A wire network of eight cells at flux 3/10 per square

1 2 · ·
3 4 4 5
6 7 8 ·

Equal digits mark the unit squares of one cell, and thin wires follow the cells' outlines. With f = 3/10 flux quanta per square, bound the lowest eigenvalue λ of (−i d/ds − a)², where a is the vector potential along a wire and junctions are Kirchhoff. In a superconductor, λ sets the Little–Parks shift of Tc.

Bounds are rounded outwards (lower ones down, upper ones up). Percentages come from the printed bounds.

From the picture's lower left corner, the junctions are at A(1, 3), B(0, 2), C(1, 2), D(2, 2), E(3, 2), F(0, 1), G(1, 1), H(2, 1), I(3, 1), J(1, 0), K(2, 0). A ring of length P whose flux is δ from an integer costs at least (2πδ/P)². Share out each wire's kinetic energy among rings:

cells enclosed | wires | P | flux | level | share | share×level ≥
1 | AB AC BC | 4 | 3/10 | 9π²/400 | 1/5 | 0.044
2 | AC AD CD | 4 | 3/10 | 9π²/400 | 3/10 | 0.066
3 | BC BF CG FG | 4 | 3/10 | 9π²/400 | 1/10 | 0.022
4 | CD CG DE EI GH HI | 6 | 3/5 | 4π²/225 | 1/5 | 0.035
5 | EI EI′ | 4 | 3/10 | 9π²/400 | 2/5 | 0.088
6 | FG FJ GJ | 4 | 3/10 | 9π²/400 | 1/5 | 0.044
7 | GH GJ HK JK | 4 | 3/10 | 9π²/400 | 1/10 | 0.022
8 | HI HK IK | 4 | 3/10 | 9π²/400 | 3/10 | 0.066
1, 2 | AB AD BC CD | 6 | 3/5 | 4π²/225 | 1/10 | 0.017
1, 3 | AB AC BF CG FG | 6 | 3/5 | 4π²/225 | 1/10 | 0.017
3, 6 | BC BF CG FJ GJ | 6 | 3/5 | 4π²/225 | 1/5 | 0.035
6, 7 | FG FJ GH HK JK | 6 | 3/5 | 4π²/225 | 1/5 | 0.035
7, 8 | GH GJ HI IK JK | 6 | 3/5 | 4π²/225 | 1/10 | 0.017
1, 2, 3, 4 | AB AD BF DE EI FG GH HI | 10 | 3/2 | π²/100 | 2/5 | 0.039
4, 5, 7, 8 | CD CG DE EI′ GJ IK JK | 10 | 3/2 | π²/100 | 2/5 | 0.039

No wire's shares may exceed 1 in all, and each wire collects share×level from every ring through it. The phase θ is for later.

wire | cells beside it | ℓ | θ = 2πf∫x dy | share used | cost per probability
AB | 1 | 2 | 0 | 4/5 | 0.044 + 0.017 + 0.017 + 0.039 = 0.117
AC | 1, 2 | 1 | −3π/5 | 3/5 | 0.044 + 0.066 + 0.017 = 0.127
AD | 2 | 2 | −6π/5 | 4/5 | 0.066 + 0.017 + 0.039 = 0.122
BC | 1, 3 | 1 | 0 | 3/5 | 0.044 + 0.022 + 0.017 + 0.035 = 0.118
BF | 3 | 1 | 0 | 4/5 | 0.022 + 0.017 + 0.035 + 0.039 = 0.113
CD | 2, 4 | 1 | 0 | 1 | 0.066 + 0.035 + 0.017 + 0.039 = 0.157
CG | 3, 4 | 1 | −3π/5 | 1 | 0.022 + 0.035 + 0.017 + 0.035 + 0.039 = 0.148
DE | 4 | 1 | 0 | 1 | 0.035 + 0.039 + 0.039 = 0.113
EI | 4, 5 | 1 | −9π/5 | 1 | 0.035 + 0.088 + 0.039 = 0.162
EI′ | 5 | 3 | −12π/5 | 4/5 | 0.088 + 0.039 = 0.127
FG | 3, 6 | 1 | 0 | 1 | 0.022 + 0.044 + 0.017 + 0.035 + 0.039 = 0.157
FJ | 6 | 2 | 0 | 3/5 | 0.044 + 0.035 + 0.035 = 0.114
GH | 4, 7 | 1 | 0 | 1 | 0.035 + 0.022 + 0.035 + 0.017 + 0.039 = 0.148
GJ | 6, 7 | 1 | −3π/5 | 1 | 0.044 + 0.022 + 0.035 + 0.017 + 0.039 = 0.157
HI | 4, 8 | 1 | 0 | 1 | 0.035 + 0.066 + 0.017 + 0.039 = 0.157
HK | 7, 8 | 1 | −6π/5 | 3/5 | 0.022 + 0.066 + 0.035 = 0.123
IK | 8 | 2 | −9π/5 | 4/5 | 0.066 + 0.017 + 0.039 = 0.122
JK | 7 | 1 | 0 | 4/5 | 0.022 + 0.035 + 0.017 + 0.039 = 0.113

The cheapest wire bounds the whole, so λ ≥ 0.113, set by BF, DE and JK. From above, London's trial state has constant modulus. If its phase winds (0, 0, 0, 1, 0, 1, 0, 0) times around the cells, its loop currents 2πj obey Kirchhoff's equations, with lengths as resistances and winding − flux as the source:

4j₁ − j₂ − j₃ = −3/10
−j₁ + 4j₂ − j₄ = −3/10
−j₁ + 4j₃ − j₄ − j₆ = −3/10
−j₂ − j₃ + 6j₄ − j₅ − j₇ − j₈ = 1 − 3/5
−j₄ + 4j₅ = −3/10
−j₃ + 4j₆ − j₇ = 1 − 3/10
−j₄ − j₆ + 4j₇ − j₈ = −3/10
−j₄ − j₇ + 4j₈ = −3/10

Thus j ≈ (−0.1185, −0.1047, −0.0691, −0.0003, −0.0751, 0.1422, −0.0622, −0.0906), and Σj×(right side) ≈ 0.2555. Times 4π², over the total length 24, this gives λ ≤ 0.4203. The windings (0, 0, 1, 1, 0, 0, 0, 0) give the next-lowest value, 0.4291.

Solving on each wire gives an exact count. The levels below k² number Σ⌊kℓ/π⌋ plus the negative pivots of the Hermitian matrix with diagonal Σ cot kℓ and off-diagonals −Σexp(iθ)/sin kℓ.

Here every kℓ is below π, so only the pivots count.

k | pivots, A to K | count
0.5493 | 2.66, 3.30, 4.13, 2.63, 1.80, 2.38, 4.27, 4.04, 0.744, 2.28, 0.0046 | 0
0.5494 | 2.65, 3.30, 4.13, 2.63, 1.79, 2.37, 4.27, 4.04, 0.742, 2.27, −0.0015 | 1

The count gives 0.30173 ≤ λ ≤ 0.30185. The rings reach 37% of that upper bound, and London's exceeds it by 39%.

The three methods at this and other fields:

flux f | rings' bound, best shares | λ | London's bound | windings
1/20 | 0.0142 | 0.0261 to 0.0262 | 0.0264 | (0, 0, 0, 0, 0, 0, 0, 0)
1/10 | 0.0556 | 0.102 to 0.103 | 0.106 | (0, 0, 0, 0, 0, 0, 0, 0)
1/5 | 0.0869 | 0.189 to 0.190 | 0.207 | (0, 0, 0, 1, 0, 0, 0, 0)
3/10 | 0.117 | 0.30173 to 0.30185 | 0.421 | (0, 0, 0, 1, 0, 1, 0, 0)
2/5 | 0.0869 | 0.402 to 0.403 | 0.503 | (1, 0, 0, 1, 0, 0, 1, 0)
1/2 | 0.154 | 0.439 to 0.440 | 0.544 | (0, 1, 1, 1, 0, 0, 1, 0)